Sums of squares for the gap of a 6-state chain with a matrix-product ground state

On an infinite chain with the states |0⟩, |1⟩, |2⟩, |3⟩, |4⟩, |5⟩, Ω has amplitudes ⋯A(s₁)A(s₂)⋯, where
A(0) = [[0,1,0], [0,0,1], [0,0,0]]
A(1) = [[2,0,0], [0,2,0], [0,0,1]]
A(2) = [[1,0,0], [0,−1,0], [0,0,−1]]
A(3) = [[0,0,2], [0,0,0], [0,0,0]]
A(4) = [[0,0,0], [1,0,0], [0,1,0]]
A(5) = [[0,0,0], [0,0,0], [1,0,0]]
In H = Σhᵢ, each h = P₁ + P₂ + P₃ + P₄ + 2P₅ + 2P₆ acts on 2 adjacent sites. The P's project on the spans of these vectors:
P₁: |03⟩; |30⟩; |33⟩; |45⟩; |54⟩; |55⟩
P₂: |23⟩ − |31⟩; |23⟩ + |32⟩; |13⟩ − |31⟩ + |32⟩; 2|00⟩ − |23⟩
P₃: |02⟩ − |20⟩ + |34⟩; |02⟩ + |20⟩ + |43⟩; |10⟩ − |34⟩ − |43⟩; 2|01⟩ − |10⟩ − |34⟩
P₄: |12⟩ − |21⟩; |04⟩ + |12⟩ + |22⟩ − 2|35⟩; |04⟩ + |12⟩ − |22⟩ − |35⟩ + 2|40⟩; |04⟩ − |11⟩ + |22⟩ + |35⟩ + 2|40⟩ − |53⟩; |04⟩ − |12⟩ − |22⟩ + |35⟩ − 2|40⟩ + |53⟩
P₅: |05⟩ − |14⟩ − |24⟩; |05⟩ + |24⟩ + |50⟩; |05⟩ − |42⟩ − |50⟩; |14⟩ − |41⟩ + |50⟩
P₆: |15⟩ + |25⟩; |15⟩ − |44⟩; |15⟩ − |52⟩; |15⟩ + |44⟩ − |51⟩
Bound the bulk gap Δ.

All bounds are rounded outwards (lower ones down, upper ones up). The percentage width comes from the printed bounds, as does the factor after “at least”, which is rounded down.

The entries of A(s₁)A(s₂) give the 2-site states that occur in Ω:
(1,1): |04⟩ + 4|11⟩ + 2|12⟩ + 2|21⟩ + |22⟩ + 2|35⟩
(1,2): 2|01⟩ − |02⟩ + 2|10⟩ + |20⟩ + 2|34⟩
(1,3): |00⟩ + 4|13⟩ + 2|23⟩ + 2|31⟩ − 2|32⟩
(2,1): |05⟩ + 2|14⟩ − |24⟩ + 2|41⟩ + |42⟩
(2,2): |04⟩ + 4|11⟩ − 2|12⟩ − 2|21⟩ + |22⟩ + |40⟩
(2,3): |01⟩ − |02⟩ + 2|10⟩ − |20⟩ + 2|43⟩
(3,1): |15⟩ − |25⟩ + |44⟩ + 2|51⟩ + |52⟩
(3,2): |14⟩ − |24⟩ + 2|41⟩ − |42⟩ + |50⟩
(3,3): |11⟩ − |12⟩ − |21⟩ + |22⟩ + |40⟩ + 2|53⟩
They span 9 of 36 dimensions. Products of length 2 span all 3×3 matrices and 3 sites have exactly 9 zero-energy states. So on any longer stretch those differ only by their end indices, and Ω is the infinite chain's only one.

The transfer map E(X) = ΣA(s)XA(s)ᵀ is [[5,1,4], [1,5,1], [1,1,2]] on X₁₁,X₂₂,X₃₃, [[3,1], [1,3]] on X₁₂,X₂₃ (likewise transposed) and 1 on X₁₃ (likewise transposed). From (x − 1)³(x − 2)²(x − 4)³(x − 7) = 0 its top eigenvalue is λ = 7, with left eigenvector L = diag(1, 1, 1) and right R = diag(3, 2, 1). The next in modulus is 4, so the correlation length is 1.79.

One site has density matrix [[3,0,0,0,0,0], [0,21,1,0,0,0], [0,1,6,0,0,0], [0,0,0,4,0,0], [0,0,0,0,5,0], [0,0,0,0,0,3]]/42. A single mode Σₓe^(ikx)(Oₓ − ⟨O⟩)Ω is orthogonal to Ω, so Δ is at most its energy f/S, where f and S are the Fourier sums over all x of ⟨O₀†HOₓ⟩ and of the connected Cₓ = ⟨O₀†Oₓ⟩. Cₓ and S come from unrounded values. The 9 best distinct bounds from the |s⟩⟨t|, with k the best multiple of π/2 or π/3 for each O:
O | ⟨O⟩ | C₀, C₁, C₂ | f | k | S | Δ ≤
|1⟩⟨0| | 0 | 1/14, 5/147, 20/1029 | 0.0820 + 0.00138 cos k | 0 | 29/126 | 0.363
|1⟩⟨1| | 1/2 | 1/4, 5/196, 5/1372 | 0.433 − 0.104 cos k | 0 | 13/42 | 1.07
|1⟩⟨2| | 1/42 | 251/1764, 125/1764, 0.0354 | 0.142 + 0.0296 cos k | 0 | 589/1323 | 0.386
|1⟩⟨4| | 0 | 5/42, 8/147, 31/1029 | 0.10565 + 0.00026709 cos k | 0 | 11/30 | 0.289
|1⟩⟨5| | 0 | 1/14, 1/49, 1/343 | 0.0726 + 0.0145 cos k | 0 | 5/42 | 0.732
|2⟩⟨1| | 1/42 | 881/1764, 125/1764, 0.0354 | 0.7747 − 0.1135 cos k | 0 | 0.8023 | 0.825
|3⟩⟨0| | 0 | 1/14, 0, 2/1029 | 0.0866 − 0.0310 cos k | 0 | 53/630 | 0.661
|3⟩⟨3| | 2/21 | 38/441, −4/441, −4/3087 | 0.10205 − (160/4263) cos k | 0 | 86/1323 | 0.993
|4⟩⟨5| | 0 | 1/14, 0, 1/686 | 0.12715 − (36/637) cos k | 0 | 17/210 | 0.873
Optimizing a plane wave of one tensor B that replaces the A's on 1, 2 sites (45, 270 parameters, 0.3 s) gives Δ ≤ 0.131, 0.126 at k = 0.

Lower bounds. Let εₘ be the least nonzero level of m consecutive terms with open ends. Terms more than 1 apart commute, so their products are ≥ 0, and ‖h‖ ≤ 2. Squaring the block and adding its translates, as Knabe did, then gives Δ ≥ (mεₘ − 2)/(m − 1), which no length below makes positive. More flexibly, a semidefinite program makes Σᵢⱼhᵢhⱼ/(m − |i − j|) − γΣhᵢ/m + Y⊗1 − 1⊗Y ≥ 0 on the block, where Y acts on the excited states of m − 1 terms, within each class of strings that they connect. Over all translates Y cancels and only distant products are missing, so H² ≥ γH and Δ ≥ γ.
m | largest matrix | εₘ ≥ | unknowns in Y | γ | seconds
2 | 38 | 0.4068 | 61 | fails (≈ −0.13) | 0.1
3 | 196 | 0.2863 | 2678 | 0.0952 | 12

What mattered at m = 3. Each version of that inequality is limited by a worst block state (uncertified), whose products at distance 0, 1, … add up to about the best γ, in units of its energy. With Y = 0 it has 21, 51, 28% of its energy on successive terms, whereas Y forces equal shares.
version | % of its energy in the leading parts of h | products by distance | γ
Y = 0 | P₅: 32, P₆: 26, P₄: 25, P₃: 15, the rest: 2 | 1.581, −1.823, 0.042 | none
no products beyond distance 1 | P₄: 29, P₆: 23, P₅: 22, P₃: 12, the rest: 14 | 1.4508, −1.4364 | 0.0143
full | P₂: 35, P₃: 23, P₄: 22, P₁: 11, the rest: 9 | 1.0920, −1.0241, 0.0274 | 0.0952
The best trial state puts 10, 43, 19, 25, 3, <1% of its energy in P₁, P₂, P₃, P₄, P₅, P₆.

So 0.0952 ≤ Δ ≤ 0.126, a width of 24% of the upper bound. The level ε₃ exceeds Δ by a factor of at least 2.2. A ring of 5 sites has gap 0.122 (uncertified).